Closed-form bounds for an acyclic C₁₄H₁₆ non-Kekulé diradical in the Hubbard model

The molecule is C₁₄H₁₆, with the SMILES [CH2]C=CC(=C)C=CC=C(C=C)C([CH2])=C. Its 14 carbons, numbered in that order, have one π orbital each, and the 13 bonds are 1–2–3–4–5, 6–7–8–9–10–11, 12–13, 4–6, 9–12 and 12–14. The Hamiltonian is H = −t Σ hᵢⱼ + U Σ nᵢ↑nᵢ↓, where hᵢⱼ = Σσ (c†ᵢσ cⱼσ + h.c.) hops along a bond. Here t = 1 and U = 8, so energies are in units of t.

We bracket E₀, the lowest energy of this finite lattice model with 14 π electrons, from the bond graph and its spectrum. Working figures are rounded, while bounds come from interval arithmetic.

Bounds are rounded outwards (lower ones down, upper ones up), and working figures to the nearest. Gaps and percentages come from the printed bounds.

The graph is bipartite, with the seven atoms 1, 3, 5, 6, 8, 10 and 12 on one sublattice and seven on the other, so by Lieb's theorem the ground state has spin 0. Its adjacency matrix A has two zero eigenvalues, and the others are ±x, where y = x² solves y⁶ − 13y⁵ + 63y⁴ − 142y³ + 152y² − 67y + 6 = 0. So x = 2.14593, 1.95792, 1.41421, 1.20160, 1 and 0.34308. Dropping the repulsion gives E₀ ≥ −2Σx ≥ −16.126.

Langer and Mattis's bound splits H − 28 by spin, into two copies of Tσ + 2Σsᵢ(nᵢσ − ½), where Tσ is one spin's hopping and sᵢ = 2nᵢ,−σ − 1 = ±1 is conserved. With s the diagonal matrix of those signs, each is at least −½tr√(A² + 4 − 2(As + sA)). Changing sign on one sublattice reverses only the last term, so by concavity it can be dropped:
E₀ ≥ 28 − tr√(A² + 4) ≈ 28 − 2(2.9334 + 2.7988 + 2.4495 + 2.3332 + 2.2361 + 2.0292) − 2×2 = −5.5604, and the certified bound is E₀ ≥ −5.561.

Counting closed walks avoids the eigenvalues. From tr A² = 26, Jensen's inequality gives E₀ ≥ 28 − 14√(13/7 + 4) ≥ −5.883. The graph has 13 bonds, 15 two-bond paths, 15 three-bond paths and three three-armed stars, so tr A⁴ = 2×13 + 4×15 = 86 and tr A⁶ = 2×13 + 12×15 + 6×15 + 12×3 = 332. The Gauss rule with these moments of y = x² has nodes at the roots of 44y² − 201y + 103, 0.588 and 3.980, with weights 8.762 and 5.238. It can only overestimate √(y + 4), whose fourth derivative is negative, so E₀ ≥ −5.565, which recovers 99% of the 0.322 that Jensen lost.

For upper bounds, let the two spins fill the negative levels of −A with opposite staggered potentials ±Δ. At Δ = 3.8, with ω = √(x² + Δ²), each eigenvalue ±x contributes −x²/ω to the hopping energy and Δ/ω to the total staggered moment.

x | eigenvalues | ω | x²/ω | Δ/ω
2.14593 | 2 | 4.3641 | 1.0552 | 0.8707
1.95792 | 2 | 4.2747 | 0.8968 | 0.8890
1.41421 | 2 | 4.0546 | 0.4933 | 0.9372
1.20160 | 2 | 3.9855 | 0.3623 | 0.9535
1.00000 | 2 | 3.9294 | 0.2545 | 0.9671
0.34308 | 2 | 3.8155 | 0.0308 | 0.9959
0.00000 | 2 | 3.8000 | 0.0000 | 1.0000

The hopping energy is −6.1858, and the moment per atom is m = 0.94477. Each atom's double occupancy is (1 − mᵢ²)/4, and uneven moments only lower the total, so this spin-density wave's repulsion is at most 28(1 − m²) ≈ 3.0075, and E₀ ≤ −3.178. A self-consistent unrestricted determinant reaches −3.191, with |n↑ − n↓| = 0.97 (1, 5, 11, 13, 14), 0.94 (2, 3, 6, 7, 8, 10) and 0.91 (4, 9, 12) on the atoms in brackets.

A product of singlets puts the two-electron ground state on 2–3, 4–5, 6–7, 8–9, 10–11 and 12–14 (4 − √20 = −0.4721 each), and leaves one electron on each of atoms 1 and 13. The other seven bonds average to zero, so E₀ ≤ −2.832.

With the unrestricted determinant, −5.561 ≤ E₀ ≤ −3.191, a gap of 74% of that state's binding energy from separate atoms. Redoing the closed-form constructions at other U gives:

U | E₀ ≥ | ≤ spin-density wave | ≤ product of singlets | gap to the best of these
0.5 | −14.725 | −14.421 | −10.593 | 2.1%
1 | −13.507 | −12.752 | −9.369 | 5.9%
2 | −11.501 | −9.750 | −7.416 | 18%
4 | −8.666 | −5.969 | −4.970 | 45%
16 | −3.100 | −1.615 | −1.477 | 92%